N-representability conditions along a potential curve: starting from 4 electrons in 5 orbitals of the molecule BCC(O)F with its B–C2 bond stretched to 1.85 Å

We compare three geometries.
A. The molecule C₂H₆BFO (SMILES BCC(O)F, with its heavy atoms numbered from the left), with its B–C2 bond stretched from 1.57 to 1.85 Å. Bond lengths in Å: B–H7 1.17.
B. The molecule C₂H₆BFO, with its B–C2 bond stretched from 1.57 to 2.25 Å. Bond lengths in Å: B–H7 1.17.
C. The molecule C₂H₆BFO, with its B–C2 bond stretched from 1.57 to 3.25 Å. Bond lengths in Å: B–H7 1.17.

We keep 4 electrons in 5 atom-centred combinations of RHF/6-31G orbitals, and freeze the other 36. They are 1 = sp(B→H7), 2 = s(H7), 3 = sp(B→C2), 4 = sp(C2→B), 5 = p(B).

H = Σ h_pq E_pq + ½ Σ (pq|rs)(E_pq E_rs − δ_qr E_ps), where E_pq = a_p†a_q + b_p†b_q, and a and b annihilate up and down electrons. Our bounds are for this finite model, defined by these rounded integrals, with h_pq = h_qp, (pq|rs) = (qp|rs) = (rs|pq) and all others zero. Repulsion integrals under 3 were replaced by their mean field. All energies are in millihartree. H leaves out the nuclear repulsion and the frozen electrons' energy, which change with the geometry, so only the gaps can be compared between geometries. Each integral is given at A/B/C.
h11 = −1507/−1455/−1372, h22 = −1393/−1362/−1306, h33 = −1526/−1444/−1288, h44 = −1411/−1259/−1028, h55 = −1398/−1340/−1247, h12 = −407/−408/−411, h13 = −120/−110/−90, h14 = −15/−7/7, h15 = −3/−2/0, h23 = −3/14/42, h24 = −29/−16/−4, h25 = 3/2/0, h34 = −292/−161/−40, h35 = −1/−1/0, h45 = 1/1/0
(11|11) = 635/636/639, (11|22) = 462/462/463, (11|33) = 501/478/450, (11|44) = 295/251/181, (11|55) = 489/488/488, (22|22) = 858/860/862, (22|33) = 330/320/307, (22|44) = 215/190/147, (22|55) = 340/340/339, (33|33) = 602/557/488, (33|44) = 406/342/237, (33|55) = 469/448/418, (44|44) = 749/681/595, (44|55) = 300/255/183, (55|55) = 484/483/481
(12|12) = 11/11/11, (13|13) = 52/49/47, (14|14) = 3/0/0, (15|15) = 62/63/65, (23|23) = 7/7/7, (25|25) = 3/3/3, (34|34) = 11/9/6, (35|35) = 50/43/34
(11|12) = 10/12/14, (11|13) = 16/13/8, (11|14) = 10/4/0, (11|23) = 0/−4/−6, (11|34) = −5/−13/−19, (22|12) = 7/7/7, (22|13) = 12/6/−3, (22|14) = 8/5/0, (22|23) = −36/−38/−37, (22|24) = −3/−5/−6, (22|34) = −4/−7/−10, (33|12) = −12/−10/−6, (33|13) = 21/23/22, (33|14) = 0/0/−4, (33|23) = 18/16/14, (33|34) = 15/3/−8, (44|12) = −8/−6/−3, (44|13) = 17/16/11, (44|14) = −20/−11/−3, (44|23) = 14/12/7, (44|34) = 0/−6/−8, (55|12) = −4/−3/0, (55|13) = 7/6/3, (55|14) = 5/0/0, (55|23) = 8/7/5, (55|34) = 0/−6/−12
(12|13) = 4/0/0, (12|23) = −3/−3/−3, (13|14) = −4/−5/−6, (13|23) = −4/0/0, (13|34) = 4/3/0, (15|25) = 3/3/3, (15|35) = 27/24/19

We want one set of conditions that bounds the energy E of the lowest singlet well at all three geometries. Which are needed where? The variational 2-RDM (two-electron reduced density matrix) lower bound, or bootstrap, is a semidefinite program. Its unknowns are the one- and two-body moments (expectation values), and it minimizes ⟨H⟩ under conditions that the true state meets. The moments that it finds, the minimizer, need not be those of any state. They can be taken real, and averaged over spin rotations and the changes of orbitals' signs that leave H unchanged. We start with the sum rules ⟨N⟩ = 4, ⟨E_pq N⟩ = 4⟨E_pq⟩ and ⟨S²⟩ = 0, and with ⟨O†O⟩ ≥ 0 for every O that removes two electrons (the P condition), adds two (Q) or moves one (G). At each step we try further conditions, going on to larger ones, up to a limit, if none gains much. We shortlist them by their results, and from that list keep the cheapest that lowers the largest gap at least nine tenths as much as the best.

For orbital 1, say, α1 = a1†a1, β1 = b1†b1, α1′ = 1 − α1, n1 = E11, q1 = n1 − 1, S1 is its spin, and s1 and d1 project on single and double occupation. Numbers are computed in floating point unless they are called proved. Proved bounds are rounded outwards. Unproved energies and gains can be off by 1 in their last digit, as we round them so that they add up. Working uses the printed numbers, an expectation value given without working uses the unrounded moments, and a 0 may be a small number rounded.

The upper bounds come from trial states. Their main configurations are given as the number of electrons in each orbital, with their weights rounded down.
At A, the lowest singlet eigenvector is at −4814.887, with 11110 34.9%, 11020 15.3%, 02110 12.4%, 20110 12.4%, 11200 7.9%, 20020 5.8%.
At B, the lowest singlet eigenvector is at −4440.780, with 11110 38.7%, 20110 14.0%, 02110 13.4%, 11020 12.8%, 11200 6.4%, 20020 5.1%.
At C, the lowest singlet eigenvector is at −3978.536, with 11110 48.6%, 20110 18.0%, 02110 16.4%, 11020 6.5%, 20020 2.8%, 11200 2.6%.

Step 1. P, Q and G leave gaps of 1.306, 1.648 and 2.148.

We look at A. We show a few of the moments, rounded, in units of 10⁻⁴. We mostly pick ones that differ a lot from the trial state's, or that a test below depends on.
moment | meaning | trial state | minimizer
S1·S3 | spin correlation of sp(B→H7) and sp(B→C2) | 68 | 139
S1·S4 | spin correlation of sp(B→H7) and sp(C2→B) | −71 | −141
S2·S3 | spin correlation of s(H7) and sp(B→C2) | −72 | −141
S2·S4 | spin correlation of s(H7) and sp(C2→B) | 60 | 126
S3·S4 | spin correlation of sp(B→C2) and sp(C2→B) | −4493 | −4503
E51² | a pair from sp(B→H7) to p(B) | −289 | −336
E51E53 | electrons from sp(B→H7) to p(B) and from sp(B→C2) to p(B) | −146 | −204
Against the trial state, the minimizer changes the terms of H that move no electrons by −1.68. Among the others, it saves most on moving two electrons from sp(B→H7) and sp(B→C2) to p(B) (−0.31), then a pair from sp(B→H7) to p(B) (−0.29), then a pair from sp(B→H7) to sp(B→C2) (−0.21).

To find the numbered tests, we scan thousands of simple inequalities at the minimizer, and pick a few that it breaks, favouring short ones with a large estimated gain.

Erdahl's T2 condition is ⟨O†O + OO†⟩ ≥ 0 for any sum O of products of a creator followed by two annihilators. The three-body terms cancel.
(1) This tests the amplitude for moving an electron from sp(B→H7) to sp(C2→B) with the T2 operators u = b3†a3a4, v = b2†a1a2 and w = b1†a1a4, writing (u,v) for ⟨u†v + vu†⟩.
(u,u) = ⟨α3β3′α4 + α3′β3α4′⟩ = ⟨½ s3 + ⅔ S3·S4⟩ = ½(6007) + ⅔(−4503) = 1.5
(v,v) = ⟨α1α2β2′ + α1′α2′β2⟩ = ⟨½ s2 + ⅔ S1·S2⟩ = ½(5856) + ⅔(−4377) = 10
(w,w) = ⟨α1β1′α4 + α1′β1α4′⟩ = ⟨½ s1 + ⅔ S1·S4⟩ = ½(5839) + ⅔(−141) = 2825.5
(u,v) = 0
(u,w) = ⟨−a1†b3†b1a3⟩ = ⟨⅔ S1·S3⟩ = ⅔(139) ≈ 93
(v,w) = ⟨−a4†b2†b1a2⟩ = ⟨−⅙ E41 − ⅙ E41q2 − ⅓ E21E42⟩ = −⅙(65) − ⅙(25) − ⅓(−370) ≈ 108
For O = 20u + 8v − w, (O,O) = 400(1.5) + 64(10) + 2825.5 + 320(0) − 40(93) − 16(108) = −1382.5, which is impossible. The trial state gives 901. Mixing in 1382.5/2283.5 ≈ 61% of the trial state would repair it, so alone it can close at most that much of the gap.

We look at B.
moment | meaning | trial state | minimizer
d5 | p(B) doubly occupied | 21 | 36
S1·S3 | spin correlation of sp(B→H7) and sp(B→C2) | 81 | 178
S1·S4 | spin correlation of sp(B→H7) and sp(C2→B) | −89 | −184
S4·S5 | spin correlation of sp(C2→B) and p(B) | 0 | −6
E51² | a pair from sp(B→H7) to p(B) | −319 | −397
Against the trial state, the minimizer changes the terms of H that move no electrons by −2.19. Among the others, it saves most on moving a pair from sp(B→H7) to p(B) (−0.49), then two electrons from sp(B→H7) and sp(B→C2) to p(B) (−0.33), then a pair from sp(B→C2) to p(B) (−0.22).

(2) The spin of sp(C2→B) can couple to p(B) only while that holds one electron, and S4·S5 is −¾ in a singlet and ¼ in a triplet. So S4·S5 ≥ −¾ s5.
⟨¾ s5 + S4·S5⟩ = ¾(2) + (−6) = −4.5, which is impossible. The trial state gives 0.

We look at C.
moment | meaning | trial state | minimizer
d5 | p(B) doubly occupied | 25 | 48
S1·S3 | spin correlation of sp(B→H7) and sp(B→C2) | 114 | 254
S2·S4 | spin correlation of s(H7) and sp(C2→B) | 68 | 193
S4·S5 | spin correlation of sp(C2→B) and p(B) | 0 | −17
E51² | a pair from sp(B→H7) to p(B) | −370 | −491
Against the trial state, the minimizer changes the terms of H that move no electrons by −2.63. Among the others, it saves most on moving a pair from sp(B→H7) to p(B) (−0.78), then two electrons from sp(B→H7) and sp(B→C2) to p(B) (−0.29).

(3) W = S4·S5 − 2 S1·S5 vanishes unless p(B) has an unpaired electron. If only orbital 4 has one too, W ≥ −¾, and if only 1 has, W ≥ −½. If both have, W is −¼ in the quartet and ¼ ± ½√7 in the doublets. So, rounding down, W ≥ −(9/8) s5.
⟨(9/8) s5 + S4·S5 − 2 S1·S5⟩ = (9/8)(7) + (−17) − 2(4) ≈ −17.1, which is impossible. The trial state gives 0.

(4) The spin of p(B) can't pair fully with sp(B→C2) and sp(C2→B) at once. They have spin j ≤ 1, and its product with a spin ½ is at least −(j + 1)/2. So S5·(S3 + S4) ≥ −s5.
⟨s5 + S3·S5 + S4·S5⟩ = 7 + 4 + (−17) = −6, which is impossible. The trial state gives 0.

T1 is like T2, but for products of three annihilators. T2′ extends T2 by letting each of its two squares add its own single annihilators, on any of the same orbitals, to O. Braces limit O to some orbitals. Three sets in braces give the orbitals for each of O's three factors. Doublet or quartet limits O to that spin.
A condition's cost is its number of Lagrange multipliers: one for an equation or inequality, and r(r + 1)/2 for each spin block with r rows, which makes 1000 for P, Q and G. Its gain is the rise in the bound when we add it and solve again.
To search for good orbitals for a type of condition, we estimate the gains of many choices at one geometry, solve with up to three of the most promising, and list the best at that geometry. Other candidates may just take the orbitals of a numbered test. In all we solve with 26 conditions, and list 15. From a long list like this one we also drop some at random, but never the best of all at that geometry.
condition | cost | gain at A | gain at B | gain at C | largest gap
(1) alone | 1 | 0.053 | 0.103 | 0.136 | 2.012
(2) alone | 1 | 0.001 | 0.037 | 0.124 | 2.024
(3) alone | 1 | 0.001 | 0.036 | 0.109 | 2.039
(4) alone | 1 | 0.000 | 0.033 | 0.065 | 2.083
(1) with any coefficients | 6 | 0.056 | 0.136 | 0.205 | 1.943
T2 on {3}†{3}{1,4} | 13 | 0.000 | 0.000 | 0.024 | 2.124
T1 on {4}{1,3}{3,4} | 16 | 0.001 | 0.008 | 0.019 | 2.129
(2) for every choice of orbitals | 20 | 0.001 | 0.038 | 0.143 | 2.005
(4) for every choice of orbitals | 30 | 0.002 | 0.038 | 0.093 | 2.055
T1 on {1,3,4} | 37 | 0.003 | 0.025 | 0.096 | 2.052
(3) for every choice of orbitals | 60 | 0.001 | 0.039 | 0.121 | 2.027
T1 on {4}{1,2,4}{2,3,4} | 61 | 0.027 | 0.054 | 0.193 | 1.955
quartet T2 on {1,2,3,4}†{1,4}{2,4} | 78 | 0.228 | 0.342 | 0.780 | 1.368
T2′ on {4,5} | 81 | 0.001 | 0.037 | 0.124 | 2.024
T1 on {2,4}{1,2,4}{1,3,4} | 146 | 0.214 | 0.282 | 0.419 | 1.729
We keep quartet T2 on {1,2,3,4}†{1,4}{2,4}, and the gaps become 1.078, 1.306 and 1.368.

Step 2. The largest gap is at C.
moment | meaning | trial state | minimizer
d5 | p(B) doubly occupied | 25 | 41
S2·S3 | spin correlation of s(H7) and sp(B→C2) | −123 | −205
S2·S4 | spin correlation of s(H7) and sp(C2→B) | 68 | 143
S3·S5 | spin correlation of sp(B→C2) and p(B) | 0 | 8
E51² | a pair from sp(B→H7) to p(B) | −370 | −460

(5) This tests the spins and occupations of sp(B→H7), sp(B→C2) and sp(C2→B) with the T2 operators u = b3†a3a4, v = b5†a4a5 and w = b1†a1a4.
(u,u) = ⟨α3β3′α4 + α3′β3α4′⟩ = ⟨½ s3 + ⅔ S3·S4⟩ = ½(8317) + ⅔(−6234) = 2.5
(v,v) = ⟨α4α5β5′ + α4′α5′β5⟩ = ⟨½ n5 − d5 + ⅔ S4·S5⟩ = ½(89) − 41 + ⅔(−9) = −2.5, which is already impossible
(w,w) = ⟨α1β1′α4 + α1′β1α4′⟩ = ⟨½ s1 + ⅔ S1·S4⟩ = ½(5817) + ⅔(−213) = 2766.5
(u,v) = ⟨a3†b5†b3a5⟩ = ⟨−⅔ S3·S5⟩ = −⅔(8) ≈ −5.3
(u,w) = ⟨−a1†b3†b1a3⟩ = ⟨⅔ S1·S3⟩ = ⅔(193) ≈ 129
(v,w) = ⟨a1†b5†b1a5⟩ = ⟨−⅔ S1·S5⟩ = −⅔(−2) ≈ 1.3
For O = 20u + 18v − w, (O,O) = 400(2.5) + 324(−2.5) + 2766.5 + 720(−5.3) − 40(129) − 36(1.3) ≈ −6066, which is impossible. The trial state gives 2267.

(6) The spin of sp(B→C2) can couple to p(B) only while that holds one electron. So S3·S5 ≤ ¼ s5.
⟨¼ s5 − S3·S5⟩ = ¼(7) − 8 = −6.25, which is impossible. The trial state gives 0.

We can ask that a few orbitals have a positive reduced density matrix, with only the electron numbers and spins that the other orbitals can complete. Its higher moments are new unknowns, shared with any other condition on those orbitals.
We solve with 24 conditions, and list 12.
condition | cost | gain at A | gain at B | gain at C | largest gap
(5) with any coefficients | 6 | 0.009 | 0.014 | 0.091 | 1.292
quartet T1 on {1,2,3,4} | 10 | 0.000 | 0.000 | 0.000 | 1.368
density matrix of {3,5} | 15 | 0.016 | 0.027 | 0.075 | 1.293
quartet T2 on {1,2,3}†{1,4}{3,4} | 45 | 0.165 | 0.212 | 0.164 | 1.204
quartet T1 | 55 | 0.000 | 0.000 | 0.000 | 1.368
quartet T2 on {1,2,3,4}†{2,4}{3,4} | 78 | 0.292 | 0.363 | 0.229 | 1.139
T1 on {5}{1,2,4}{1,3,4} | 126 | 0.211 | 0.251 | 0.164 | 1.204
T2′ on {1,2}†{4}{1,3} | 146 | 0.020 | 0.039 | 0.034 | 1.334
T1 on {1,2,3,4} | 220 | 0.196 | 0.231 | 0.191 | 1.177
T1 on {1,2,3,5} | 220 | 0.142 | 0.251 | 0.388 | 1.055
quartet T2 on {1,2,3,4} | 300 | 0.980 | 1.150 | 1.112 | 0.256
T2′ on {1,2,3,4}†{4}{1,3} | 336 | 0.219 | 0.277 | 0.215 | 1.153
We keep quartet T2 on {1,2,3,4}, and the gaps become 0.098, 0.156 and 0.256.

The non-parallelity error, the largest gap less the smallest, has gone from 0.842 to 0.158. For comparison, P, Q and G would leave 0.166, 0.256 and 0.483 with all of T1 at a cost of 875, or 0.002, 0.005 and 0.008 with all of T2′ at a cost of 10455.

For the conditions that we kept, the Lagrange multipliers write H as a constant plus terms with nonnegative expectation values (a sum-of-squares certificate, too long to print). Rounding them and the trial states, checking in exact arithmetic and rounding the result outwards proves −4814.985 ≤ E(A) ≤ −4814.886, −4440.936 ≤ E(B) ≤ −4440.779 and −3978.793 ≤ E(C) ≤ −3978.536.
Evaluating the certificate in the trial state shows where the remaining gap at C is, rounded so as to add up: 0.071 in P, 0.052 in Q, 0.058 in G and 0.075 in quartet T2 on {1,2,3,4}. The other condition has under 0.001.